Positive kernels for the spin-½ chain with Heisenberg couplings 3/(4r² − 1) and short-range Heisenberg bonds

Each site n ∈ ℤ has a spin Sₙ of length ½ (ħ = 1), and

H = Σₙ Σᵣ J(r) Sₙ·Sₙ₊ᵣ + Σₙ [−0.5 Sₙ·Sₙ₊₁],

with J(r) = 3/(4r² − 1) for every r ≥ 1. Bound the ground-state energy per site, e, with no cut-off on the range.

Bounds are rounded outwards (lower ones down, upper ones up), and each term of a lower bound, such as the self-energy, is rounded down. Gaps and percentages come from the printed numbers.

For a block of ℓ adjacent spins with total spin T, let Q(ℓ) = T² ≥ 0. Summed over positions, it holds each pair at distance r < ℓ with weight 2(ℓ − r), and each Sₙ² with weight ℓ. Since J = 1, 1/5, 3/35, 1/21, 1/33, 3/143, … is convex, the numbers a(ℓ) = [J(ℓ − 1) − 2J(ℓ) + J(ℓ + 1)]/2 are positive: a(4) = 4/385, a(5) = 4/1001, a(6) = 4/2145, a(7) ≈ 0.000987, …. Per site, the sum of a(ℓ)Q(ℓ) over ℓ ≥ 4 is ½G(0) Sₙ² + Σᵣ G(r) Sₙ·Sₙ₊ᵣ, where G equals J for r ≥ 3 and continues inwards along a straight line, G(2) = 13/105, G(1) = 17/105 and G(0) = 1/5. G is called a positive kernel because this operator is nonnegative. Odd blocks have half-integer spin and Q ≥ 3/4, so it is even at least (3/4)[a(5) + a(7) + …] ≥ 0.0042.

Taking that operator out of H leaves J − G = 88/105 at r = 1 and 8/105 at r = 2, the short-range terms, and the self-energy −(1/10) Sₙ² = −3/40. Apart from that constant, this is the sum of the translates of

K = (71/420) (S₁·S₂ + S₂·S₃) + (8/105) S₁·S₃,

and so at least K's lowest level per site. The sectors of K begin at −0.15 for total spin ½ (2 multiplets) and 29/280 ≈ 0.104 for 3/2 (1). So e ≥ −0.15 − 0.075 + 0.0042 = −0.2208.

A matrix-product state of bond dimension 24, with blocks of over 49 spins bounded piecewise by Cauchy–Schwarz, gives e ≤ −0.1963. It has ⟨Q(4)⟩ = 0.75, ⟨Q(5)⟩ = 0.85, ⟨Q(6)⟩ = 0.81, ⟨Q(7)⟩ = 0.88 and ⟨Q(12)⟩ = 0.92. Its Σ a(ℓ)[⟨Q(ℓ)⟩ − min Q(ℓ)] over 4 ≤ ℓ ≤ 49 is 0.0109, which is 44% of the gap from −0.1963 down to −0.2208.

Using only blocks with ℓ ≥ 6 gives G(0), …, G(4) ≈ 0.0769, 0.0676, 0.0583, 0.04895, 0.0396, so J − G ≈ 0.9324, 0.1417, 0.0368, 0.0080. Sharing each remaining term unevenly among its copies on five spins gives

K = 0.08 S₁·S₂ + 0.1362 S₂·S₃ + 0.1362 S₃·S₄ + 0.08 S₄·S₅ + 0.06 S₁·S₃ + 0.0217 S₂·S₄ + 0.06 S₃·S₅ + 0.0184 S₁·S₄ + 0.0184 S₂·S₅ + 0.008 S₁·S₅.

The sectors of K begin at −0.1805 for total spin ½, −0.106 for 3/2 and 6189/40000 ≈ 0.155 for 5/2. So e ≥ −0.1805 − 0.0289 (self-energy) + 0.0012 (odd blocks) − 0.0001 (rounding of the couplings) = −0.2083.

Below, couplings that fit in a cluster are bounded by minimizing over density matrices with equal left and right marginals. The longer ones are each set to their least value, −0.75 J(r), or absorbed in a kernel that equals J at those distances. It is the straight line, or an optimized one that may hold any squares of weighted sums of 25 adjacent spins and reweight the odd blocks. A gap is the distance to −0.1963 as a fraction of |e| ≈ 0.1963.

spins | ΣJ beyond the cluster | bond by bond | gap | straight line | gap | optimized | gap | its time
3 | 0.30 | −0.42501 | 117% | −0.2208 | 12% | −0.220 | 12% | 0.07 s
4 | 0.21 | −0.404 | 106% | −0.2208 | 12% | −0.220 | 12% | 0.09 s
5 | 0.17 | −0.328 | 67% | −0.208 | 6.0% | −0.207 | 5.5% | 0.09 s
6 | 0.14 | −0.319 | 63% | −0.208 | 6.0% | −0.207 | 5.5% | 0.2 s
7 | 0.12 | −0.288 | 47% | −0.20271 | 3.3% | −0.2025 | 3.2% | 0.5 s
8 | 0.10 | −0.283 | 44% | −0.20271 | 3.3% | −0.2025 | 3.2% | 0.3 s
9 | 0.088 | −0.266 | 36% | −0.2005 | 2.1% | −0.2003 | 2.0% | 0.7 s
10 | 0.079 | −0.263 | 34% | −0.2005 | 2.1% | −0.2003 | 2.0% | 7 s

Altogether −0.2003 ≤ e ≤ −0.1963. The lower bound comes from the table's optimized entry for ten spins, by a separate certificate that is not printed. On ten spins the optimized kernel leaves a gap of 0.0040, 17 times smaller than the 0.0667 from bounding far bonds one by one. The kernels there, and the uncertified means of Sₙ·Sₙ₊ᵣ, are:

r | J | straight-line G | optimized G | mean with the optimized G | in the trial state
0 | – | 0.0206 | 0.0237 | – | –
1 | 1.0 | 0.0193 | 0.0232 | −0.448 | −0.438
2 | 0.20 | 0.0180 | 0.0222 | 0.165 | 0.151
3 | 0.086 | 0.0167 | 0.0207 | −0.140 | −0.114
4 | 0.048 | 0.0154 | 0.0190 | 0.102 | 0.074
5 | 0.030 | 0.0141 | 0.0170 | −0.110 | −0.063
6 | 0.021 | 0.0127 | 0.0150 | 0.102 | 0.047
7 | 0.015 | 0.0114 | 0.0129 | −0.140 | −0.043
8 | 0.012 | 0.0101 | 0.0109 | 0.165 | 0.034
9 | 0.0093 | 0.0088 | 0.0091 | −0.448 | −0.032